Two-electron density-matrix bounds for HSCl with S–Cl at 3.5 Å, (10e, 7o)

The model geometry is Cs, with these bond lengths in Å: S–Cl 2.06; S–H 1.35. Angle: H–S–Cl 96°. From there S–Cl is set to 3.5 Å, the pieces moving rigidly. H is the Coulomb Hamiltonian of 10 electrons in the 7 natural orbitals of a ¹A′ CASSCF/cc-pVDZ solution, with 12 inner orbitals (10 a′, 2 a″) kept full. This finite model is defined by its integrals in double precision, and its lower bounds say nothing about the continuum.

Orbitals (Cs labels; main atomic weights):
1 (a″): π(S–Cl); Cl 3p 59%, S 3p 41%
2 (a′): S 3s
3 (a″): π*(S–Cl); S 3p 59%, Cl 3p 41%
4 (a′): σ(S–H); S 3p 59%, H 1s 39%
5 (a′): σ(S–Cl); Cl 3p 52%, S 3p 48%
6 (a′): σ*(S–Cl); S 3p 52%, Cl 3p 48%
7 (a′): σ*(S–H); H 1s 48%, S 3p 37%

The determinant Φ with occupations |2222200⟩ lies at −857.4291 hartree. E is H's lowest singlet eigenvalue, in millihartree (mEh) from there, and −E will be called the correlation energy. How closely does each positivity condition bound E, and what does it forbid?

Energy bounds are rounded outwards (lower ones down, upper ones up). The gaps and percentages that follow come from the printed numbers, and are rounded down where marked ≥.

⟨H⟩ is linear in the one- and two-electron density matrices (the moments), so its minimum under conditions that every state obeys is a lower bound, here certified in interval arithmetic. The minimizing moments are called the optimum. With annihilators a, occupations n = a†a and their total N, ⟨B†B⟩ ≥ 0 for any linear combination B of monomials aa (D), a†a† (Q) or a†a (G). For aaa (T1) or a†aa (T2), the three-electron terms cancel in ⟨B†B + BB†⟩ ≥ 0. The moments are spin-invariant, and obey the sum rules ⟨X(N − 10)⟩ = ⟨XS_z⟩ = 0 for X = 1 or a†a. So the 10 electrons form 15 singlet and 30 triplet pairs, and the 4 holes 3 and 3. The 365 distinct moments fill blocks of these sizes.
operators | A′ | A″
D, Q, spin 0 | 18 | 10
D, Q, spin 1 | 11 | 10
G, spin 0 | 29 | 20
G, spin 1 | 29 | 20
T1, spin 1/2 | 60 | 52
T1, spin 3/2 | 15 | 20
T2, spin 1/2 | 185 | 158
T2, spin 3/2 | 75 | 72

H couples Φ by V = 172 mEh to a function with occupations |2222020⟩ that lies Δ = 110 above it, so those two alone reach about Δ/2 − √(V² + Δ²/4) = −126. Full CI (106 ¹A′ functions) gives a state Ψ with the leading weights |2222200⟩ 0.642, |2222020⟩ 0.338, |2220202⟩ 0.0078, |2220022⟩ 0.0042, |2202220⟩ 0.0028, |2122111⟩ 0.0020 and occupations 1.997, 1.997, 1.994, 1.975, 1.312, 0.697, 0.028. Ψ proves E ≤ −145.7184 and is numerically exact, so a lower bound's gap to that is its own slack. Among cheaper upper bounds, CISD (38 functions) gives −139.0 and CISDT (78 functions) gives −139.0.

In the ladder, Pauli caps each spin orbital at one electron. An eigenvalue is the least value of a condition's mean square over B with coefficients of norm 1, and the last column has those below −10⁻⁵ of the next two conditions, at each optimum.
conditions | E ≥ | gap | gap over −E | seconds | eigenvalues
D | −7132 | 6986.2816 | 4794% | 0.04 | Q −4.0, G −20
D+Pauli | −4781 | 4635.2816 | 3181% | 0.04 | Q −1.0, G −6.5
DQ | −185.5 | 39.7816 | 27% | 0.05 | G −0.30, T1 −0.12
DG | −224.8 | 79.0816 | 54% | 0.08 | Q −0.34, T1 −0.33
DQG | −147.93 | 2.2116 | 1.5% | 0.1 | T1 −0.0050, T2 −0.0089
DQG+T1 | −146.961 | 1.2426 | 0.85% | 0.2 | T2 −0.0032
DQG+T2 | −145.7331 | 0.0147 | 0.010% | 1.6 | –
DQG+T1+T2 | −145.7331 | 0.0147 | 0.010% | 1.6 | –

D alone lets orbital 2 [S 3s] hold 3.90 electrons, and Pauli closes 34% of the D gap.

The D+Pauli optimum violates Q, for example on orbital 2 [S 3s]. For B = a†₂↑a†₂↓, B†B = (1−n₂↑)(1−n₂↓) = 1 − n₂↑ − n₂↓ + n₂↑n₂↓ has the mean 0.001 in Ψ, but −0.700 in that optimum. In all, Q closes 99.1% of the D+Pauli gap. Imposing this inequality alone gives E ≥ −4741, or 0.9% of the gain from Q.

The DQ optimum violates G, for example on orbitals 5 [σ(S–Cl)], 6 [σ*(S–Cl)] and 7 [σ*(S–H)]. Take B₁ = a†₅↑a₇↓ and B₂ = a†₆↑a₇↓.
rounded mean of | Ψ | DQ
B₁†B₁ = (1−n₅↑)n₇↓ = n₇↓ − n₅↑n₇↓ | 0.005 | 0.023
B₂†B₂ = (1−n₆↑)n₇↓ = n₇↓ − n₆↑n₇↓ | 0.008 | −0.013
B₁†B₂ = −n₇↓a†₆↑a₅↑ | 0.000 | −0.053
The last column's −0.013 for B₂ is already impossible, and the cross term makes it worse. For B = B₁ + B₂, ⟨B†B⟩ = 0.023 − 0.013 − 2×0.053 = −0.096, against 0.013 in Ψ. In all, G closes 94% of the DQ gap. Imposing this 2×2 block alone gains next to nothing. All of G on these 3 orbitals gives E ≥ −184.7, or 2.1% of the gain from G.

The DG optimum violates Q, for example on orbitals 1 [π(S–Cl)] and 3 [π*(S–Cl)]. Take B₁ = a†₁↑a†₁↓ and B₂ = a†₃↑a†₃↓.
rounded mean of | Ψ | DG
B₁†B₁ = (1−n₁↑)(1−n₁↓) = 1 − n₁↑ − n₁↓ + n₁↑n₁↓ | 0.001 | 0.145
B₂†B₂ = (1−n₃↑)(1−n₃↓) = 1 − n₃↑ − n₃↓ + n₃↑n₃↓ | 0.003 | 0.140
B₁†B₂ = a₁↓a₁↑a†₃↑a†₃↓ = a†₃↑a†₃↓a₁↓a₁↑ | −0.002 | −0.296
For B = B₁ + B₂, the last column gives ⟨B†B⟩ = 0.145 + 0.140 − 2×0.296 = −0.307, against 0.000 in Ψ. In all, Q closes 97% of the DG gap. Imposing this 2×2 block alone gives E ≥ −223.8, or 1.3% of the gain from Q. All of Q on these 2 orbitals gives E ≥ −203.2, or 28% of that gain.

The DQG optimum violates T1, for example on orbitals 2 [S 3s], 4 [σ(S–H)], 5 [σ(S–Cl)], 6 [σ*(S–Cl)] and 7 [σ*(S–H)]. Take B₁ = a₅↓a₄↑a₂↑ and B₂ = a₇↓a₆↑a₄↑ (braces are anticommutators).
rounded mean of | Ψ | DQG
{B₁†, B₁} = n₂↑n₄↑n₅↓ + (1−n₂↑)(1−n₄↑)(1−n₅↓) = 1 − n₂↑ − n₄↑ − n₅↓ + n₂↑n₄↑ + n₂↑n₅↓ + n₄↑n₅↓ | 0.6473 | 0.6517
{B₂†, B₂} = n₄↑n₆↑n₇↓ + (1−n₄↑)(1−n₆↑)(1−n₇↓) | 0.0014 | 0.0003
{B₁†, B₂} = −[n₄↑ + (1−n₄↑)]a†₂↑a†₅↓a₇↓a₆↑ = −a†₂↑a†₅↓a₇↓a₆↑ | 0.0211 | 0.0282
In the last column the cross term's size exceeds the Cauchy–Schwarz limit √(0.6517×0.0003) = 0.0140. For B = B₁ − 15B₂, ⟨B†B + BB†⟩ = 0.6517 + 225×0.0003 − 30×0.0282 = −0.1268, against 0.3293 in Ψ. In all, T1 closes 44% of the DQG gap. Imposing this 2×2 block alone gives E ≥ −147.88, or 5.2% of the gain from T1. All of T1 on these 5 orbitals gives E ≥ −147.401, or 55% of that gain.

The DQG optimum violates T2, for example on orbitals 2 [S 3s], 5 [σ(S–Cl)], 6 [σ*(S–Cl)] and 7 [σ*(S–H)]. Take B₁ = a†₂↑a₇↑a₅↑ and B₂ = a†₇↓a₇↑a₆↓.
rounded mean of | Ψ | DQG
{B₁†, B₁} = (1−n₂↑)n₅↑n₇↑ + n₂↑(1−n₅↑)(1−n₇↑) = n₂↑ − n₂↑n₅↑ − n₂↑n₇↑ + n₅↑n₇↑ | 0.3393 | 0.3368
{B₂†, B₂} = n₆↓n₇↑(1−n₇↓) + (1−n₆↓)(1−n₇↑)n₇↓ | 0.0023 | 0.0001
{B₁†, B₂} = [n₇↑ + (1−n₇↑)]a†₅↑a†₇↓a₆↓a₂↑ = a†₅↑a†₇↓a₆↓a₂↑ | −0.0155 | −0.0204
In the last column the cross term's size exceeds the Cauchy–Schwarz limit √(0.3368×0.0001) = 0.0058. For B = B₁ + 11B₂, ⟨B†B + BB†⟩ = 0.3368 + 121×0.0001 − 22×0.0204 = −0.0999, against 0.2766 in Ψ. In all, T2 closes 99.3% of the DQG gap. Imposing this 2×2 block alone gives E ≥ −147.86, or 3.2% of the gain from T2. All of T2 on these 4 orbitals gives E ≥ −147.277, or 30% of that gain.

The DQG+T1 optimum violates T2, for example on orbitals 6 [σ*(S–Cl)] and 7 [σ*(S–H)]. For B = a†₇↓a₇↑a₆↑, {B†, B} = n₆↑n₇↑(1−n₇↓) + (1−n₆↑)(1−n₇↑)n₇↓ = n₇↓ + n₆↑n₇↑ − n₆↑n₇↓ − n₇↑n₇↓ has the mean 0.0003 in Ψ, but −0.0008 in that optimum. In all, T2 closes 99% of the DQG+T1 gap. Imposing this inequality alone gives E ≥ −146.868, or 7.6% of the gain from T2. All of T2 on these 2 orbitals gives E ≥ −146.868, or 7.6% of that gain.

The optima's moments, here and above, are uncertified. In this selection, n with no arrow counts both spins.
rounded mean of | Ψ | DQG+T1+T2 | DQG+T1 | DQG | DQ
n₁ | 1.997 | 1.997 | 1.991 | 1.995 | 1.777
n₂ | 1.997 | 1.997 | 1.995 | 1.994 | 1.992
n₃ | 1.994 | 1.993 | 1.986 | 1.992 | 1.770
n₄ | 1.975 | 1.975 | 1.975 | 1.974 | 1.831
n₅ | 1.312 | 1.312 | 1.323 | 1.322 | 1.480
n₆ | 0.697 | 0.698 | 0.701 | 0.695 | 0.979
n₇ | 0.028 | 0.028 | 0.029 | 0.028 | 0.170
a†₆↑a†₆↓a₅↓a₅↑ | −0.472 | −0.472 | −0.464 | −0.467 | −0.288
a†₇↑a†₇↓a₄↓a₄↑ | −0.109 | −0.109 | −0.109 | −0.110 | −0.179
a†₆↑a†₆↓a₃↓a₃↑ | −0.043 | −0.045 | −0.051 | −0.046 | −0.130

So −145.7331 ≤ E ≤ −145.7184. CISD provably holds at least 139.0/147.93 ≥ 93.9% of the correlation energy by DQG, and 139.0/145.7331 ≥ 95.3% by DQG+T1+T2.